Conditions for an energy difference from 2-RDM bounds: 6 electrons in 5 orbitals of aminocarbene with its C–H3 bond stretched to 1.55 Å

Aminocarbene (CH₃N, SMILES [CH]N), with its C–H3 bond stretched from 1.11 to 1.55 Å. Bond lengths in Å: C–N 1.30. We keep 6 electrons in 5 atom-centred combinations of RHF/cc-pVDZ orbitals, and freeze the other 10. They are 1 = sp(C), 2 = p(C), 3 = p(N), 4 = sp(C→H3), 5 = s(H3).

H = Σ h_pq E_pq + ½ Σ (pq|rs)(E_pq E_rs − δ_qr E_ps), where E_pq = a_p†a_q + b_p†b_q, and a and b annihilate up and down electrons. Our bounds are for this finite model, defined by these rounded integrals, with h_pq = h_qp, (pq|rs) = (qp|rs) = (rs|pq) and all others zero. All energies are in millihartree.
h11 = −2503, h22 = −2415, h33 = −2178, h44 = −2514, h55 = −1851, h14 = −127, h15 = −83, h23 = −115, h45 = −163
(11|11) = 644, (11|22) = 553, (11|33) = 298, (11|44) = 536, (11|55) = 282, (22|22) = 623, (22|33) = 350, (22|44) = 576, (22|55) = 304, (33|33) = 699, (33|44) = 340, (33|55) = 221, (44|44) = 700, (44|55) = 381, (55|55) = 690
(12|12) = 85, (13|13) = 2, (14|14) = 63, (15|15) = 4, (23|23) = 6, (24|24) = 45, (25|25) = 2, (34|34) = 2, (45|45) = 11
(11|14) = −7, (11|15) = 17, (11|23) = −16, (11|45) = −23, (22|14) = 18, (22|15) = 10, (22|23) = −9, (22|45) = −19, (33|14) = −14, (33|15) = 3, (33|23) = −11, (33|45) = −7, (44|14) = 55, (44|15) = 7, (44|23) = −11, (44|45) = −11, (55|14) = 45, (55|15) = −15, (55|23) = −3, (55|45) = 5
(12|13) = −8, (12|24) = 26, (12|25) = 2, (12|34) = −4, (12|35) = 1, (13|24) = −4, (13|34) = 1, (14|15) = −8, (14|23) = −4, (14|45) = 7, (23|45) = 1, (24|25) = −1, (24|34) = −3, (24|35) = 1

Let Δ be the energy of the lowest triplet with 6 electrons less that of the lowest singlet with 6, which is a spin gap within these orbitals. The difference of two lower bounds only estimates Δ. A rigorous window takes each lower bound against the other state's upper bound, so its width is the sum of the two gaps. Which conditions narrow it? The variational 2-RDM (two-electron reduced density matrix) lower bound, or bootstrap, is a semidefinite program. Its unknowns are the one- and two-body moments (expectation values), and it minimizes ⟨H⟩ under conditions that the true state meets. The moments that it finds, the minimizer, need not be those of any state. They can be taken real, and averaged over spin rotations and the changes of orbitals' signs that leave H unchanged. For an open shell, averaging over rotations makes the program smaller but the bound weaker. We start with the sum rules ⟨N⟩ = 6, ⟨E_pq N⟩ = 6⟨E_pq⟩ and ⟨S²⟩ = 0 for the singlet, or ⟨N⟩ = 6, ⟨E_pq N⟩ = 6⟨E_pq⟩ and ⟨S²⟩ = 2 for the triplet, and with ⟨O†O⟩ ≥ 0 for every O that removes two electrons (the P condition), adds two (Q) or moves one (G). At each step we try further conditions, going on to larger ones, up to a limit, if none gains much. We shortlist them by their results, and from that list keep for both states the cheapest that narrows the window at least nine tenths as much as the best. Where a cost differs between the states we give the larger.

For orbital 1, say, α1 = a1†a1, β1 = b1†b1, α1′ = 1 − α1, n1 = E11, m1 = 2 − n1, q1 = n1 − 1, S1 is its spin, and s1 projects on single occupation. Numbers are computed in floating point unless they are called proved. Proved bounds are rounded outwards. Unproved energies and gains can be off by 1 in their last digit, as we round them so that they add up. Working uses the printed numbers, an expectation value given without working uses the unrounded moments, and a 0 may be a small number rounded.

The upper bounds come from trial states. Their main configurations are given as the number of electrons in each orbital, with their weights rounded down.
With 6 electrons, the lowest singlet eigenvector is at −8627.570, with 20211 37.6%, 21111 26.6%, 20202 9.8%, 21102 9.2%, 20220 8.5%, 21120 4.9%.
With 6 electrons, the lowest triplet eigenvector is at −8484.057, with 11211 39.2%, 21201 13.5%, 11202 11.1%, 12111 10.9%, 11220 8.6%, 21210 5.0%.
They put Δ at 143.513.

Step 1. P, Q and G leave gaps of 2.777 and 16.118. So the difference of the two lower bounds has an error of −13.341, and the window on Δ has width 18.895.

We look at the singlet. We show a few of the moments, rounded, in units of 10⁻⁴. We mostly pick ones that differ a lot from the trial state's, or that a test below depends on.
moment | meaning | trial state | minimizer
s5 | s(H3) singly occupied | 6618 | 6671
S2·S4 | spin correlation of p(C) and sp(C→H3) | 94 | 219
S2·S5 | spin correlation of p(C) and s(H3) | −99 | −229
S3·S4 | spin correlation of p(N) and sp(C→H3) | −99 | −216
E41 | an electron from sp(C) to sp(C→H3) | 130 | 122
E41² | a pair from sp(C) to sp(C→H3) | −310 | −442
E41E51 | electrons from sp(C) to sp(C→H3) and from sp(C) to s(H3) | 419 | 620
Against the trial state, the minimizer changes the terms of H that move no electrons by −1.75. Among the others, it saves most on moving an electron from sp(C) to sp(C→H3) (−0.92), then a pair from sp(C) to sp(C→H3) (−0.83), then a pair from sp(C) to p(C) (−0.55).

To find the numbered tests, we scan thousands of simple inequalities at the minimizer, and pick a few that it breaks, favouring short ones with a large estimated gain.

Erdahl's T1 condition is ⟨O†O + OO†⟩ ≥ 0 for any sum O of products of three annihilators. The three-body terms cancel.
(1) This tests the amplitude for moving an electron from sp(C→H3) to s(H3) with the T1 operators u = a4a5b5, v = a1b1a5 and w = a1b1a4, writing (u,v) for ⟨u†v + vu†⟩.
(u,u) = ⟨α4α5β5 + α4′α5′β5′⟩ = ⟨1 − α4 − α5 − β5 + α4α5 + α4β5 + α5β5⟩ = 10000 − 4707 − 5312 − 5312 + 22 + 3339 + 1977 = 7
(v,v) = ⟨α1β1α5 + α1′β1′α5′⟩ = ⟨α5 + α1′β1′ − α1′α5 − β1′α5⟩ = 5312 + 134 − 76 − 76 = 5294
(w,w) = ⟨α1β1α4 + α1′β1′α4′⟩ = ⟨α4 + α1′β1′ − α1′α4 − β1′α4⟩ = 4707 + 134 − 90 − 82 = 4669
(u,v) = ⟨−a4†b5†b1a1⟩ = −310
(u,w) = ⟨a5†b5†b1a1⟩ = −187
(v,w) = ⟨a5†a4 − a5†a4α1′ − a5†a4β1′⟩ = 4661 − 7 − 6 = 4648
For O = 18u + 3v − 2w, (O,O) = 324(7) + 9(5294) + 4(4669) + 108(−310) − 72(−187) − 12(4648) = −7202, which is impossible. The trial state gives 2959.

We look at the triplet. The unit is now 10⁻³.
moment | meaning | trial state | minimizer
q2 | excess electrons in p(C) | 222 | 64
S1·S4 | spin correlation of sp(C) and sp(C→H3) | 12 | 43
S1·S5 | spin correlation of sp(C) and s(H3) | −9 | 28
S2·S3 | spin correlation of p(C) and p(N) | 0 | −75
E23 | an electron from p(N) to p(C) | 414 | 496
Against the trial state, the minimizer changes the terms of H that move no electrons by −39.55. Among the others, it saves most on moving an electron from p(N) to p(C) (−26.40).

(2) This tests the spins and occupations of sp(C), sp(C→H3) and s(H3) with the T1 operators u = b1a4a5, v = a1a4b5 and w = a1b4a5.
(u,u) = ⟨β1α4α5 + β1′α4′α5′⟩ = ⟨1 − β1 − α4 − α5 + β1α4 + β1α5 + α4α5⟩ = −2, which is already impossible
(v,v) = ⟨α1α4β5 + α1′α4′β5′⟩ = ⟨1 − α1 − α4 − β5 + α1α4 + α1β5 + α4β5⟩ = 297
(w,w) = ⟨α1β4α5 + α1′β4′α5′⟩ = ⟨1 − α1 − β4 − α5 + α1β4 + α1α5 + β4α5⟩ = 287
(u,v) = ⟨−a1†b5†b1a5⟩ = 19
(u,w) = ⟨−a1†b4†b1a4⟩ = 29
(v,w) = ⟨−a4†b5†b4a5⟩ = −270
For O = 2u − v − w, (O,O) = 4(−2) + 297 + 287 − 4(19) − 4(29) + 2(−270) = −156, which is impossible. The trial state gives 2.2.

T2 is like T1, but for products of a creator followed by two annihilators. Braces limit O to some orbitals. Three sets in braces give the orbitals for each of O's three factors. Doublet or quartet limits O to that spin. We can ask that a few orbitals have a positive reduced density matrix, with only the electron numbers and spins that the other orbitals can complete. Its higher moments are new unknowns, shared with any other condition on those orbitals.
A condition's cost is its number of Lagrange multipliers: one for an equation or inequality, and r(r + 1)/2 for each spin block with r rows, which makes 1000 for P, Q and G. Its gain is the rise in the bound when we add it and solve again.
To search for good orbitals for a type of condition, we estimate the gains of many choices for one state, solve with up to three of the most promising, and list the best for that state. Other candidates may just take the orbitals of a numbered test. In all we solve with 12 conditions, and list 8.
condition | cost | singlet's gain | triplet's gain | error | width
(1) with any coefficients | 6 | 0.400 | 0.000 | −13.741 | 18.495
doublet T1 on {1,5}{4,5}{4,5} | 21 | 0.000 | 5.506 | −7.835 | 13.389
T1 on {1,4,5} | 37 | 0.732 | 6.297 | −7.776 | 11.866
T2 on {1,4} | 39 | 0.001 | 0.000 | −13.342 | 18.894
T2 on {1,2} | 39 | 0.000 | 0.000 | −13.341 | 18.895
quartet T2 on {2,3,4} | 45 | 0.017 | 0.000 | −13.358 | 18.878
density matrix of {1,4,5} | 91 | 1.249 | 7.296 | −7.294 | 10.350
quartet T2 on {2,3}†{1,3,4,5}{2,3,4,5} | 210 | 0.406 | 0.061 | −13.686 | 18.428
We keep the density matrix of {1,4,5}, and the gaps become 1.528 and 8.822.

Step 2. The triplet has the larger gap. The unit is now 10⁻⁴.
moment | meaning | trial state | minimizer
m3 | holes in p(N) | 2224 | 2512
q2 | excess electrons in p(C) | 2221 | 1436
S2·S3 | spin correlation of p(C) and p(N) | 0 | −369
E23 | an electron from p(N) to p(C) | 4144 | 4550
E21² | a pair from sp(C) to p(C) | −1 | −159

The negative eigenvalues of the whole T1 matrix, over spin orbitals, add up to −1151 in those units, with most weight on products of the orbitals 245 (30%), 125 (16%), 124 (15%) and 345 (6%). Those of T2 add up to −3165, led by 2†45 (11%), 4†25 (7%), 4†12 (6%) and 4†24 (6%).

(3) This tests the amplitude for moving an electron from p(N) to p(C) with the T1 operators u = a2b2a3, v = a2a3b3 and w = a1b1a3.
(u,u) = ⟨α2β2α3 + α2′β2′α3′⟩ = ⟨α3′ + α2β2 − α2α3′ − β2α3′⟩ = 1256 + 1980 − 1248 − 1002 = 986
(v,v) = ⟨α2α3β3 + α2′α3′β3′⟩ = ⟨α2 − α2α3′ − α2β3′ + α3′β3′⟩ = 5718 − 1248 − 1002 + 8 = 3476
(w,w) = ⟨α1β1α3 + α1′β1′α3′⟩ = ⟨α3′ + α1β1 − α1α3′ − β1α3′⟩ = 1256 + 3200 − 745 − 1000 = 2711
(u,v) = ⟨−b2†b3α2 + b2†b3α3′⟩ = −1909 + 43 = −1866
(u,w) = ⟨a2†b2†b1a1⟩ = −80
(v,w) = ⟨−a1†b1†b3a2⟩ = −60
For O = 19u + 10v + w, (O,O) = 361(986) + 100(3476) + 2711 + 380(−1866) + 38(−80) + 20(−60) = −7063, which is impossible. The trial state gives 5024.

We solve with 10 conditions, and list 5.
condition | cost | singlet's gain | triplet's gain | error | width
(3) with any coefficients | 6 | 0.000 | 0.186 | −7.108 | 10.164
T2 on {2,3} | 39 | 0.003 | 0.011 | −7.286 | 10.336
doublet T1 on {2,3}{1,4,5}{1,4,5} | 171 | 0.247 | 4.594 | −2.947 | 5.509
doublet T2 on {1,4,5}†{2}{1,4,5} | 171 | 0.263 | 0.706 | −6.851 | 9.381
T1 on {2,3,4,5} | 220 | 0.051 | 3.005 | −4.340 | 7.294
We keep doublet T1 on {2,3}{1,4,5}{1,4,5}, and the gaps become 1.281 and 4.228.

Step 3. The triplet has the larger gap.
moment | meaning | trial state | minimizer
m3 | holes in p(N) | 2224 | 3120
q2 | excess electrons in p(C) | 2221 | −157
S2·S3 | spin correlation of p(C) and p(N) | 0 | −1140
E23 | an electron from p(N) to p(C) | 4144 | 5400
E21² | a pair from sp(C) to p(C) | −1 | −516

(4) This tests the amplitude for moving an electron from p(N) to p(C) with the T1 operators u = a2b2a3 and v = a2a3b3.
(u,u) = ⟨α2β2α3 + α2′β2′α3′⟩ = ⟨α3′ + α2β2 − α2α3′ − β2α3′⟩ = 1560 + 1526 − 1549 − 789 = 748
(v,v) = ⟨α2α3β3 + α2′α3′β3′⟩ = ⟨α2 − α2α3′ − α2β3′ + α3′β3′⟩ = 4922 − 1549 − 789 + 29 = 2613
(u,v) = ⟨−b2†b3α2 + b2†b3α3′⟩ = −1568 + 149 = −1419
For O = 11u + 6v, (O,O) = 121(748) + 36(2613) + 132(−1419) = −2732, which is impossible. The trial state gives 1036. Mixing in 2732/3768 ≈ 73% of the trial state would repair it, so alone it can close at most that much of the gap.

T2′ extends T2 by letting each of its two squares add its own single annihilators, on any of the same orbitals, to O.
We solve with 22 conditions, and list 10.
condition | cost | singlet's gain | triplet's gain | error | width
(4) alone | 1 | 0.000 | 0.214 | −2.733 | 5.295
density matrix of {2,3} | 15 | 0.000 | 0.231 | −2.716 | 5.278
doublet T2 on {3}†{2,3}{4,5} | 36 | 0.000 | 0.014 | −2.933 | 5.495
T2 on {2,3} | 39 | 0.000 | 0.027 | −2.920 | 5.482
quartet T2 on {1,2,3} | 45 | 0.011 | 0.000 | −2.958 | 5.498
T2′ on {2,3} | 81 | 0.000 | 0.056 | −2.891 | 5.453
doublet T1 on {1,2,3,4} | 210 | 0.190 | 1.258 | −1.879 | 4.061
T1 on {1,2,3,4} | 220 | 0.190 | 1.258 | −1.879 | 4.061
quartet T2 on {2,3,4}†{1,3,4,5}{2,3,4,5} | 465 | 0.536 | 0.085 | −3.398 | 4.888
doublet T2 on {2,3,5}†{2,3}{2,4,5} | 561 | 0.224 | 0.655 | −2.516 | 4.630
We keep doublet T1 on {1,2,3,4}, and the gaps become 1.091 and 2.970.

Step 4. The triplet has the larger gap.
moment | meaning | trial state | minimizer
q2 | excess electrons in p(C) | 2221 | 399
s1 | sp(C) singly occupied | 7625 | 5958
S2·S3 | spin correlation of p(C) and p(N) | 0 | −841
E23 | an electron from p(N) to p(C) | 4144 | 5100
E21² | a pair from sp(C) to p(C) | −1 | −381

We solve with 20 conditions, and list 11.
condition | cost | singlet's gain | triplet's gain | error | width
quartet T2 on {2,3}†{2,4,5}{3,4,5} | 78 | 0.090 | 0.033 | −1.936 | 3.938
T1 on {1,2,4,5} | 220 | 0.034 | 0.055 | −1.858 | 3.972
quartet T2 on {2,3,4,5} | 300 | 0.274 | 0.036 | −2.117 | 3.751
doublet T2 on {2,3}†{2,3,4}{2,3,5} | 406 | 0.142 | 0.313 | −1.708 | 3.606
T2 on {2,3,4} | 423 | 0.051 | 0.151 | −1.779 | 3.859
density matrix of {2,3,4,5} | 475 | 0.773 | 2.739 | +0.087 | 0.549
quartet T2 on {2,3,4,5}†{1,3,4,5}{2,3,4,5} | 820 | 0.714 | 0.052 | −2.541 | 3.295
all of T1 | 875 | 0.404 | 0.331 | −1.952 | 3.326
doublet T2 on {2,3,5}†{2,3,4}{2,3,5} | 903 | 0.164 | 0.390 | −1.653 | 3.507
T2′ on {2,3,5}†{2,3}{2,3,4,5} | 1110 | 0.202 | 0.387 | −1.694 | 3.472
quartet T2 | 1275 | 0.909 | 0.053 | −2.735 | 3.099
We keep the density matrix of {2,3,4,5}, and the gaps become 0.318 and 0.231.

For comparison, P, Q and G would leave 0.811 and 3.522 with all of T1 at a cost of 875, or 0.027 and 4.318 with all of T2′ at a cost of 10455.

For the member of the multiplet with Sz = S, which S₊ annihilates, instead of the average over rotations, P, Q and G alone would cost 2795 and leave an energy gap of 0.049 for the triplet.

For the conditions that we kept, the Lagrange multipliers write H as a constant plus terms with nonnegative expectation values (a sum-of-squares certificate, too long to print). Rounding them and the trial states, checking in exact arithmetic and rounding the result outwards proves −8627.889 ≤ E(singlet) ≤ −8627.570 and −8484.288 ≤ E(triplet) ≤ −8484.056.
So 143.282 ≤ Δ ≤ 143.833.